A Schur complement for the spin-1/2 XXZ model on a ring of eight sites

The bonds ⟨ij⟩ are 1–2, 1–8, 2–3, 3–4, 4–5, 5–6, 6–7, 7–8. H = Σ J [SᵢˣSⱼˣ + SᵢʸSⱼʸ + Δ SᵢᶻSⱼᶻ], in the sector whose total Sᶻ is N below its maximum. Enclose the lowest eigenvalue E₀ for
  (a) N = 3; J = 4; Δ = −2
  (b) N = 3; J = 4; Δ = 1
  (c) N = 3; J = 4; Δ = 0

Bounds, including intermediate ones, are rounded outwards (lower ones down, upper ones up). Percentages come from the rounded numbers as printed.

(a) Turn sites 1, 3, 5 and 7 by π about z, which reverses the sign of the transverse terms (Marshall). No off-diagonal element is positive, so by Perron–Frobenius some ground state is nonnegative and has every symmetry. Up to the site permutations (1 2 3 4 5 6 7 8) and (1 3)(4 8)(5 7), the amplitudes (with their weights) are ψ₁ on ↓↓↓↑↑↑↑↑ (8), ψ₂ on ↓↓↑↓↑↑↑↑ (16), ψ₃ on ↓↓↑↑↓↑↑↑ (16), ψ₄ on ↓↑↓↑↓↑↑↑ (8), ψ₅ on ↓↑↓↑↑↓↑↑ (8). The weight w counts the configurations that share an amplitude. H is symmetric for the squared norm Σ wψ², and ⟨H⟩ = Σ wψ(Hψ)/Σ wψ². On the amplitudes, H acts as
  (Hψ)₁ = −8ψ₁ − 4ψ₂
  (Hψ)₂ = −2ψ₁ − 2ψ₂ − 2ψ₃ − 2ψ₄
  (Hψ)₃ = −2ψ₂ − 2ψ₃ − 2ψ₄ − 2ψ₅
  (Hψ)₄ = −4ψ₂ − 4ψ₃ + 8ψ₄ − 4ψ₅
  (Hψ)₅ = −4ψ₃ − 4ψ₄ + 4ψ₅

Single out ψ₁, which has the lowest diagonal entry. Call its index a, and write Hₐₖ for the coefficient of ψₖ in (Hψ)ₐ. The block Q of the other amplitudes has no positive off-diagonal element. So for any positive vector u, it exceeds the diagonal matrix of the ratios dₖ = (Qu)ₖ/uₖ by a sum of squares. Eliminating those amplitudes then proves H ≥ E, if E is below every dₖ and Σₖ HₐₖHₖₐ/(dₖ − E) ≤ Hₐₐ − E. With u = (1, …, 1) the ratios are −6, −8, −4, −4, and E = −10 passes:
  8/(−6 + 10) ≤ 2.0000 ≤ −8 + 10 = 2.

With u = (5, 3, 3, 2) the ratios are −22/5, −26/3, −16/3, −8, and E = −9.56 passes:
  8/(−22/5 + 9.56) ≤ 1.5504 ≤ −8 + 9.56 = 1.56.

For an upper bound, ψ = (14, 5, 2, 2, 1) has Hψ = (−132, −46, −20, −16, −12) and ⟨H⟩ = (−14784 − 3680 − 640 − 256 − 96)/(1568 + 400 + 64 + 32 + 8) = −2432/259 ≤ −9.3899. Second-order perturbation theory, Hₐₐ − Σₖ HₐₖHₖₐ/(Hₖₖ − Hₐₐ), gives −8 − 4/3 ≈ −9.333, provably too high.

Hence −9.56 ≤ E₀ ≤ −9.3899, a gap of 12% of the trial energy's depth below the best unsymmetrized configuration (at −8). Numerically (uncertified) E₀ ≈ −9.3956, so the lower bound has 97% of the slack.

(b) Now
  (Hψ)₁ = 4ψ₁ − 4ψ₂
  (Hψ)₂ = −2ψ₁ − 2ψ₂ − 2ψ₃ − 2ψ₄
  (Hψ)₃ = −2ψ₂ − 2ψ₃ − 2ψ₄ − 2ψ₅
  (Hψ)₄ = −4ψ₂ − 4ψ₃ − 4ψ₄ − 4ψ₅
  (Hψ)₅ = −4ψ₃ − 4ψ₄ − 8ψ₅

Single out ψ₅. With u = (1, …, 1) the ratios are 0, −8, −6, −12, and E = −14.82 passes:
  8/(−6 + 14.82) + 16/(−12 + 14.82) ≤ 6.5808 ≤ −8 + 14.82 = 6.82.

With u = (1, 2, 3, 6) the ratios are −4, −12, −22/3, −22/3, and E = −12.58 passes:
  8/(−22/3 + 12.58) + 16/(−22/3 + 12.58) ≤ 4.5744 ≤ −8 + 12.58 = 4.58.

For an upper bound, ψ = (1, 3, 5, 10, 13) has Hψ = (−8, −38, −62, −124, −164) and ⟨H⟩ = (−64 − 1824 − 4960 − 9920 − 17056)/(8 + 144 + 400 + 800 + 1352) = −2114/169 ≤ −12.5088. Second-order perturbation theory gives −8 − 4/3 − 4 ≈ −13.333, provably too low.

Hence −12.58 ≤ E₀ ≤ −12.5088, a gap of 0.84% of the trial energy's depth below the best unsymmetrized configuration (at −4). Numerically E₀ ≈ −12.5137, so the lower bound has 93% of the slack.

(c) Now
  (Hψ)₁ = −4ψ₂
  (Hψ)₂ = −2ψ₁ − 2ψ₂ − 2ψ₃ − 2ψ₄
  (Hψ)₃ = −2ψ₂ − 2ψ₃ − 2ψ₄ − 2ψ₅
  (Hψ)₄ = −4ψ₂ − 4ψ₃ − 4ψ₅
  (Hψ)₅ = −4ψ₃ − 4ψ₄ − 4ψ₅

Single out ψ₅. With u = (1, …, 1) the ratios are −4, −8, −6, −8, and E = −11.06 passes:
  8/(−6 + 11.06) + 16/(−8 + 11.06) ≤ 6.8098 ≤ −4 + 11.06 = 7.06.

For an upper bound, ψ = (2, 5, 7, 10, 12) has Hψ = (−20, −48, −68, −96, −116) and ⟨H⟩ = (−320 − 3840 − 7616 − 7680 − 11136)/(32 + 400 + 784 + 800 + 1152) = −956/99 ≤ −9.6565. Second-order perturbation theory gives −4 − 4 − 4 = −12, provably too low.

Hence −11.06 ≤ E₀ ≤ −9.6565, a gap of 15% of the trial energy's depth below the best unsymmetrized configuration (at 0). Numerically E₀ ≈ −9.6569, so the lower bound has over 99% of the slack.